C⁵⁺ beside a point charge of −1 at a separation of 0.6: a lower bound from the local energy, built term by term

An electron moves around two fixed point charges on the z axis: A, of charge 6, at z = −0.3, and B, of charge −1, at z = 0.3. Its distances are a from A and b from B. E is the ground-state energy. In atomic units, without the constant Coulomb energy between A and B,
  H = −∇²/2 + V, with V = 1/b − 6/a.
A large variational calculation gives E ≈ −16.3525 (computed), and the continuum starts at 0. The task is to prove a lower bound without a basis set.

Use the prolate spheroidal coordinates λ = 5(a + b)/3 and μ = 5(a − b)/3, and let p = λ² − μ², so that λ ≥ 1, −1 ≤ μ ≤ 1 and V = 70μ/(3p) − 50λ/(3p). The lowest state is unique and has no nodes, so it is a function of λ and μ. With Δ = ∇²,
  |∇λ|² = 100(λ² − 1)/(9p), |∇μ|² = 100(1 − μ²)/(9p), ∇λ·∇μ = 0, Δλ = 200λ/(9p), Δμ = −200μ/(9p).

The local energy of φ = exp(−S) is
  W = Hφ/φ = V + ΔS/2 − |∇S|²/2.
For any state ψ of this form, integration by parts gives ⟨ψ|H − W|ψ⟩ = ∫|∇ψ − ψ∇φ/φ|²/2 ≥ 0, so E ≥ inf W (Barta's inequality). Here S must be finite inside the region. It may have cusps, but no kink across a surface, which would add a delta function to W. W is concave in the coefficients of S, so optimizing them is a convex problem with one constraint for each configuration, and only a few constraints are active. Adding a multiple of f to S changes W at the rate Δf/2 − ∇S·∇f. It can raise the best bound by at most its coefficient times the sum of these rates, weighted by the active constraints' Lagrange multipliers. Limits are for ε → 0⁺. Where W diverges, the constraint is that its leading coefficient is not negative, and the rates are those of that coefficient. The rates use the printed coefficients. Multipliers and optimized values are only computed. The multipliers add up to 1, apart from those where W diverges, and negligible ones are left out. “Proved” means that W ≥ the bound, with its denominators cleared, was verified rigorously for all configurations by Bernstein subdivision. Proved bounds are rounded down, and the gaps and their percentages come from the bounds and E as printed.

Start with S = αλ + βμ, for which
  W = −50α²(λ² − 1)/(9p) − 50β²(1 − μ²)/(9p) + 50(2α − 3)λ/(9p) + 10(21 − 10β)μ/(9p).
With β = 1.85 and α = 1.76, E ≥ −17.21 is proved, which leaves a gap of 0.86 to the computed E.
At the optimum, the active constraints are:
  (1) λ = 1/ε + 1, μ = 1 (far away, on the axis, on the side of B): W → −50α²/9, multiplier 0.58
  (2) λ = 1, μ = −0.77 (between A and B, 0.069 from A): multiplier 0.42
Constraint (2) lies on λ = 1, where
  W = −50β²/9 + 50(2α − 3)/(9(1 − μ²)) + 10(21 − 10β)μ/(9(1 − μ²)).

Each new term comes from a scan of simple ones, with constants sized from the variational wave function. Every candidate in turn is added, with all the coefficients roughly optimized, and one is picked by how much of the gap it closes, with a penalty for a long Δf. The other candidates shown are sampled afterwards, favouring those that gain, but leaving out any that beat it or nearly tie. Pairs of the candidates shown are tried too, though some may be skipped. A pair is kept only if it looks clearly better than those tried that include the term picked and have no tiny coefficient. The search also tries dropping a term that it added earlier, or changing any constant in it. These tries are reported only when they are adopted.

Round 1. About 40 candidates are tried for a term γf, including these:
  f = μ⁵, Δf = 1000(2μ³ − 3μ⁵)/(9p).
  f = μ²/(0.5 + μ²), Δf = 400(1 − 9μ² + 2μ⁴)/(9(1 + 2μ²)³(λ² − μ²)).
  f = μ/(0.5 + λ), Δf = (−200μ/(0.5 + λ) − 200λμ/(0.5 + λ)² + 200μ(λ² − 1)/(0.5 + λ)³)/(9p).
  f = ln(2 + λ), Δf = (200λ/(2 + λ) − 100(λ² − 1)/(2 + λ)²)/(9p).
  f = μ²/λ, Δf = 200(1/λ − μ²/λ³ − 3μ²/λ)/(9p).
  f = ln(1 + λ²), Δf = (200(3λ² − 1)/(1 + λ²) + 400(λ² − λ⁴)/(1 + λ²)²)/(9p).
  f = μ²/(5 + λ), Δf = (200(1 − 3μ²)/(5 + λ) − 200λμ²/(5 + λ)² + 200μ²(λ² − 1)/(5 + λ)³)/(9p).
With all the coefficients optimized again:
  f | rates at (1), (2) | weighted sum | best γ | bound
  μ⁵ | 0, −50 | −21 | −0.0028 | −17.15
  μ²/(0.5 + μ²) | 0, −5.7 | −2.4 | −0.029 | −17.13
  μ/(0.5 + λ) | 0, 9.6 | 4.0 | 0.16 | −16.67
  ln(2 + λ) | 0, 9.1 | 3.8 | 0.27 | −16.48
  μ²/λ | 0, −5.8 | −2.4 | −0.081 | −17.06
  ln(1 + λ²) | 0, 27 | 11 | 0.10 | −16.53
  μ²/(5 + λ) | 0, 1.3 | 0.55 | 0.13 | −17.12
Keep ln(2 + λ), so that S = αλ + βμ + γ ln(2 + λ).
With γ = 0.27, β = 1.824 and α = 1.696, E ≥ −16.487 is proved, which leaves a gap of 0.13.
At the optimum, the active constraints are:
  (1) λ = 1.58, μ = −0.76 (0.25 from A): multiplier 0.81
  (2) λ = 1, μ = −0.76 (between A and B, 0.072 from A): multiplier 0.19

Round 2. About 30 candidates are tried for a term δf, including these:
  f = λ/(0.5 + λ), Δf = 400(2 + λ)/(9(1 + 2λ)³(λ² − μ²)).
  f = ln(1.5 − μ), Δf = (200μ/(1.5 − μ) − 100(1 − μ²)/(1.5 − μ)²)/(9p).
  f = ln(λ² + μ²), Δf = 200(2 + λ² + μ²)/(9(λ² + μ²)²).
  f = μ⁵.
  f = 1/(3 − μ), Δf = (200(1 − μ²)/(3 − μ)³ − 200μ/(3 − μ)²)/(9p).
The rates are left out, because not all their weighted sums are reliable.
With all the coefficients optimized again:
  f | best δ | bound
  λ/(0.5 + λ) | 0.034 | −16.480
  ln(1.5 − μ) | −0.31 | −16.363
  ln(λ² + μ²) | no gain (meaning under about 1% of what is left to gain)
  μ⁵ | −0.0030 | −16.442
  1/(3 − μ) | 1.6 | −16.367
Keep ln(1.5 − μ), so that S = αλ + βμ + γ ln(2 + λ) + δ ln(1.5 − μ).
With δ = −0.314, γ = 0.26, β = 1.69665 and α = 1.6911, E ≥ −16.363 is proved, which leaves a gap of 0.011.
At the optimum, the active constraints are:
  (1) λ = 1.59, μ = −0.49 (0.33 from A): multiplier 0.95
  (2) λ = 1, μ = −0.5 (between A and B, 0.15 from A): multiplier 0.03
  (3) λ = 1.6, μ = −1 (on the axis, 0.18 from A): multiplier 0.02
  (4) λ = 1, μ = ε − 1 (at A): εW → 50α/9 + 50β/9 + 50γ/27 − 20δ/9 − 20, multiplier 0.84
Constraint (3) lies on μ = −1, where
  W = 100γλ/(9(2 + λ)(λ² − 1)) − 50γ/(9(2 + λ)²) + 10(10β − 4δ − 21)/(9(λ² − 1)) + 50(2α − 3)λ/(9(λ² − 1)) − 50(α + γ/(2 + λ))²/9.

Round 3. Try other constants in the term ln(2 + λ), written as ln(k + λ):
  k = 0.3: −16.3910
  k = 1: −16.3585
  k = 5: −16.3693
Keep k = 1, so that S = αλ + βμ + γ ln(1 + λ) + δ ln(1.5 − μ).
With δ = −0.314, γ = 0.124, β = 1.6965 and α = 1.71597, E ≥ −16.3587 is proved, which leaves a gap of 0.0062.
At the optimum, the active constraints are:
  (1) λ = 1.28, μ = −0.48 (0.24 from A): multiplier 0.66
  (2) λ = 1.28, μ = −1 (on the axis, 0.084 from A): multiplier 0.27
  (3) λ = 1/ε + 1, μ = 0 (far away, in the midplane): W → −50α²/9, multiplier 0.07
Constraint (3) lies on λ = 1/ε + 1, where
  W → −50α²/9.

Round 4. About 25 candidates are tried for a term ηf, including these:
  f = μ⁵.
  f = μ²/(5 + λ).
  f = λμ, Δf = 0.
  f = μ², Δf = 200(1 − 3μ²)/(9p).
  f = μ²/(2 + λ), Δf = (200(1 − 3μ²)/(2 + λ) − 200λμ²/(2 + λ)² + 200μ²(λ² − 1)/(2 + λ)³)/(9p).
The rates are left out, because not all their weighted sums are reliable.
With all the coefficients optimized again:
  f | best η | bound
  μ⁵ | 0.00021 | −16.3561
  μ²/(5 + λ) | −0.0059 | −16.3580
  λμ | no gain
  μ² | −0.0037 | −16.3547
  μ²/(2 + λ) | −0.00080 | −16.3584
Keep μ², so that S = αλ + βμ + γ ln(1 + λ) + δ ln(1.5 − μ) + ημ².
With η = −0.0037, δ = −0.3563, γ = 0.124, β = 1.67242 and α = 1.71577, E ≥ −16.3549 is proved, which leaves a gap of 0.0024.

In all, S = 1.71577λ + 1.67242μ + 0.124 ln(1 + λ) − 0.3563 ln(1.5 − μ) − 0.0037μ²
gives E ≥ −16.3549. The gap is 0.28% of the first one, and 0.015% of the binding energy. Optimized, all the terms give −16.3547, and leaving out one that was added earlier would give:
  without ln(1 + λ): −17.06
  without ln(1.5 − μ): −16.386